Ground state of 3 logarithmic charges on the half-line x > −6 beside 2 fixed charges

3 classical unit charges move on the half-line x > −6, with the pair energy −ln|x − x′|. Each also has the energy U(x) = (1/2)x − ln|x + 6| − 3 ln|x|, from a uniform field, a charge 1 fixed at −6 and a charge 3 fixed at 0. Find the lowest energy E₀, and how many charges lie on each side of 0.

Bounds, including the cost of any other n, are rounded outwards (lower ones down, upper ones up). Gaps come from the printed bounds.

With the order fixed, and the number n of charges left of 0, every term is convex, so the energy lies above its tangent plane and a stationary point is that sector's minimum. Following Stieltjes, let y = Π(x − x_i). The force on x_i from the other mobile charges is y″/(2y′), and must equal U′ = 1/2 − 1/(x + 6) − 3/x. So (x² + 6x)y″ + (−x² + 2x + 36)y′ vanishes at all 3 zeros of y, and is a multiple of y. The leading power fixes the factor as −3x + λ, with λ still free.

Moving −3xy to the left leaves a tridiagonal eigenvalue problem for λ:
1 ↦ 3x
x ↦ 2x² + 2x + 36
x² ↦ x³ + 6x² + 84x
x³ ↦ 12x³ + 144x²
The leading minors of λ minus this matrix, by the three-term recursion, are
λ
λ² − 2λ − 108
λ³ − 8λ² − 264λ + 648
λ⁴ − 20λ³ − 312λ² + 4104λ + 7776

The last has 4 real roots. Each gives a y with a different n, as isolating its zeros in interval arithmetic shows, so every sector is covered. Σx and E use the unrounded zeros.
λ | Σx | zeros | n | E, at least
−15.409 | 27.409 | 4.129, 8.443, 14.836 | 0 | −18.7516
−1.701 | 13.701 | −5.182, 6.196, 12.687 | 1 | −23.5918
11.658 | 0.342 | −5.465, −4.143, 9.951 | 2 | −24.504169
25.451 | −13.451 | −5.603, −4.666, −3.183 | 3 | −21.6031
Each sector attains its E, so −24.504169 ≤ E₀ ≤ −24.504168, with n = 2. Any other n costs at least 0.91 more. For n = 2, y ≈ x³ − 0.3421x² − 72.97x − 225.3.

Cluster bounds, for comparison. Averaging over all subsets of m charges, E is 6/(m(m − 1)) times the mean energy of a subset in the weaker field tU, with t = (m − 1)/2. The same equation gives a subset's minimum. The last column is the gap per pair, relative to the unit coupling.
m | t | best positions | minimum | factor | lower bound | gap
2 | 1/2 | −5.175, 9.868 | −8.723334 | 3 | −26.171 | 56%